Two-dimensional H₂⁺ at a bond length of 4, odd in x and z: finding a lower bound with a short, complete proof

An electron moves in the xz plane around two fixed nuclei on the z axis: A, of charge 1, at z = −2, and B, of charge 1, at z = 2. Its distances are a from A and b from B. E is the lowest level that is odd in x and z. In atomic units, without the constant Coulomb energy between A and B,
  H = −∇²/2 + V, with V = −1/a − 1/b.
A large variational calculation gives E ≈ −0.362017 (computed), and the continuum for this symmetry starts at 0. The task is to prove a lower bound without a basis set.

Use the elliptic coordinates λ = (a + b)/4 and μ = (a − b)/4, and let p = λ² − μ², so that λ ≥ 1, −1 ≤ μ ≤ 1 and V = −λ/p. The lowest state is unique and has no nodes beyond those that its symmetry forces, so it is χ times a function of λ and μ that is even in μ, where χ = xz. As ∇²χ = 0, ∇²(χf) = χΔf, where Δf = ∇²f + 2∇χ·∇f/χ. Then
  |∇λ|² = (λ² − 1)/(4p), |∇μ|² = (1 − μ²)/(4p), ∇λ·∇μ = 0, Δλ = 5λ/(4p) − 1/(2λp), Δμ = 1/(2μp) − 5μ/(4p).

The local energy of φ = χ exp(−S) is
  W = Hφ/φ = V + ΔS/2 − |∇S|²/2.
For any state ψ of this form, integration by parts gives ⟨ψ|H − W|ψ⟩ = ∫|∇ψ − ψ∇φ/φ|²/2 ≥ 0, so E ≥ inf W (Barta's inequality). Here S must be finite inside the region. It may have cusps, but no kink across a line, which would add a delta function to W. To be checked by hand, the proof must be short, so allow at most 15 terms in the numerator of W minus a constant, as one fraction in λ and μ. Limits are for ε → 0⁺. Proved bounds are rounded outwards.

A beam search adds simple terms to S one at a time, within that limit, with constants sized from the variational calculation. At each step it keeps up to three forms of S, judged by their gap to the computed E and the length of the numerator, and in all it tries about 80. The steps below retrace the start of the winning form, and show in hindsight that all but the last fall short of the final bound. Each new term is compared with others that are picked afterwards, from those that do clearly worse, or from the best few of those that are too long for the search.

Start with S = αλ, for which
  W = −α/(4λp) − α²(λ² − 1)/(8p) + (5α − 8)λ/(8p).
A search over simple configurations finds a few that bound inf W from above.
  At λ = 1, μ = 1 − ε (at B), εW tends to C₁ = 3α/16 − 1/2, which must not be negative.
  At λ = 1/ε + 1, μ = 0 (far away, in the midplane), W tends to W₁ = −α²/8.
So inf W ≤ W₁ + 3C₁ = −α²/8 + 9α/16 − 3/2 = −111/128 − (4α − 9)²/128. Whatever the coefficients, that is at most −0.86.

Some candidates for a term βf, with all the coefficients optimized (computed):
  f | terms in the numerator | best β | inf W
  ln(2 − μ²) | 13 | 0.48 | −0.54
  ln(λ) | 6 | 0.80 | −0.48
  1/(3 + μ) + 1/(3 − μ) | 21 | −3.9 | −0.52
  μ²/(1 + μ²) | 21 | −0.71 | −0.67
  ln(λ² + μ²) | 15 | no gain (meaning under about 1% of what is left to gain)
  μ² | 6 | −0.34 | −0.51
Another candidate within the limit, μ²/λ, does better at this step. But the winning form has f = ln(λ), for which Δf = (4 − 1/λ²)/(4p), so that S = αλ + β ln(λ) and
  W = −β(λ² − 1)/(8λ²p) − β/(4λ²p) − α/(4λp) + 5β/(8p) + (5α − 8)λ/(8p) − (β/λ + α)²(λ² − 1)/(8p).
A search over simple configurations finds a few that bound inf W from above.
  At λ = 1, μ = 1 − ε (at B), εW tends to C₁ = 3α/16 + 3β/16 − 1/2, which must not be negative.
  At λ = 2, μ = 1 (on the axis, 2.0 from B), W is W₁ = −α²/8 − αβ/8 − β²/32 + 3α/8 + 5β/32 − 2/3.
So inf W ≤ W₁ + C₁/3 = −α²/8 − αβ/8 − β²/32 + 7α/16 + 7β/32 − 5/6 = −173/384 − (4α + 2β − 7)²/128. Whatever the coefficients, that is at most −0.45.

Some candidates for a term γf, with all the coefficients optimized (computed):
  f | terms in the numerator | best γ | inf W
  ln(1 + μ²) | 16 | −0.35 | −0.392
  λ² | 8 | no gain
  μ⁴/λ² | 14 | −0.37 | −0.409
  1/(3 + μ) + 1/(3 − μ) | 26 | −2.8 | −0.368
  μ² | 7 | −0.24 | −0.365
The winning form has f = μ², for which Δf = 3(1 − 2μ²)/(2p), so that S = αλ + β ln(λ) + γμ² and
  W = −β(λ² − 1)/(8λ²p) − β/(4λ²p) − α/(4λp) + γ(1 − μ²)/(4p) + (5β + 4γ)/(8p) + (5α − 8)λ/(8p) − 5γμ²/(4p) − γ²μ²(1 − μ²)/(2p) − (β/λ + α)²(λ² − 1)/(8p).
A search over simple configurations finds a few that bound inf W from above.
  At λ = 1, μ = 2/3 (between A and B, 0.67 from B), W is W₁ = −2γ²/9 + 27α/40 + 27β/40 + 3γ/20 − 9/5.
  At λ = 2, μ = 1 (on the axis, 2.0 from B), W is W₂ = −α²/8 − αβ/8 − β²/32 + 3α/8 + 5β/32 − γ/4 − 2/3.
  At λ = 2, μ = 0.75 (2.5 from B), W is W₃ = −6α²/55 − 6αβ/55 − 3β²/110 − 63γ²/1760 + 18α/55 + 3β/22 − 3γ/110 − 32/55.
So inf W ≤ 1207W₁/16050 + W₂/25 + 14201W₃/16050 = −10863α²/107000 − 10863αβ/107000 − 10863β²/428000 − 1118237γ²/23112000 + 76041α/214000 + 76041β/428000 − 489γ/21400 − 3621/5350, which is concave. Whatever the coefficients, that is at most −0.3632.

Some candidates for a term δf, with all the coefficients optimized (computed):
  f | terms in the numerator | best δ | inf W
  1/(3 + μ) + 1/(3 − μ) | 27 | 0.67 | −0.3645
  μ⁶ | 11 | 0.0032 | −0.3647
  1/λ | 9 | −0.20 | −0.3630
  ln(λ² + μ²) | 19 | −0.0092 | −0.3651
The winning form has f = 1/λ, for which Δf = −3/(4λp), so that S = αλ + β ln(λ) + γμ² + δ/λ.
The winning form has one more term, μ⁴, which raises inf W to about −0.36222 (computed). But no short proof is found beyond this step, so stop here.
This step's optimum has α ≈ 1.67, β ≈ 0.333, γ ≈ −0.241 and δ ≈ −0.204. To leave room to round the coefficients, aim for E ≥ −0.3631.

Round the coefficients to fractions one at a time, optimizing the rest again. Repeat with larger denominators, and keep the shortest proof found. With S = 1.672λ + 0.332 ln(λ) − 0.24μ² − 0.204/λ,
  p(V + 0.3631) = 0.3631λ² − λ − 0.3631μ²
  pΔS/2 = −0.0415/λ² − 0.3415/λ + 0.166 + 1.045λ + 0.36μ² − 0.18
  p|∇S|²/2 = 0.125(0.204/λ² + 0.332/λ + 1.672)²(λ² − 1) + 0.0288μ²(1 − μ²)
The variables separate, as p(W + 0.3631) = F + G with
  F = 0.005202/λ⁴ + 0.016932/λ³ + 0.052348/λ² − 0.219656/λ + 0.416398 − 0.093776λ + 0.013652λ²
  G = −0.18 − 0.0319μ² + 0.0288μ⁴
Numerically, F is lowest near λ = 2.33, at 0.188900, and G near μ = 0.74, at −0.188833. As p > 0, it is enough to prove F ≥ 0.18887 and G ≥ −0.18887.
Clearing the denominators of F,
  N = 500000λ⁴(F − 0.18887) = 2601 + 8466λ + 26174λ² − 109828λ³ + 113764λ⁴ − 46888λ⁵ + 6826λ⁶
Put λ = 1 + v, with v ≥ 0. Then
  N = 1115 − 7098v + 12784v² + 12868v³ − 18286v⁴ − 5932v⁵ + 6826v⁶
    Its terms come closest to cancelling near v = 1.3, so try simple squares, including some that are small there, and choose among them by linear programming:
    = 2(34 + 31v)(4 − 15v + 9v²)² + v³(4 − 3v)²(800 + 757v) + 27 + 70v + 28v² + 14v³ + 34v⁴ + 14v⁵ + 13v⁶
Clearing the denominators of G,
  M = 100000(0.18887 + G) = 887 − 3190μ² + 2880μ⁴
Using the symmetry, take 0 ≤ μ ≤ 1. Then
  M = 887 − 3190μ² + 2880μ⁴
    Its terms come closest to cancelling near μ² = 0.55, so try simple squares, including some that are small there, and choose among them by linear programming:
    = 319(5 − 9μ²)²/9 + 8/9 + 9μ⁴
In the final forms, every term is a product of squares and of factors that are nonnegative in the allowed ranges, so W ≥ −0.3631 everywhere, and E ≥ −0.3631.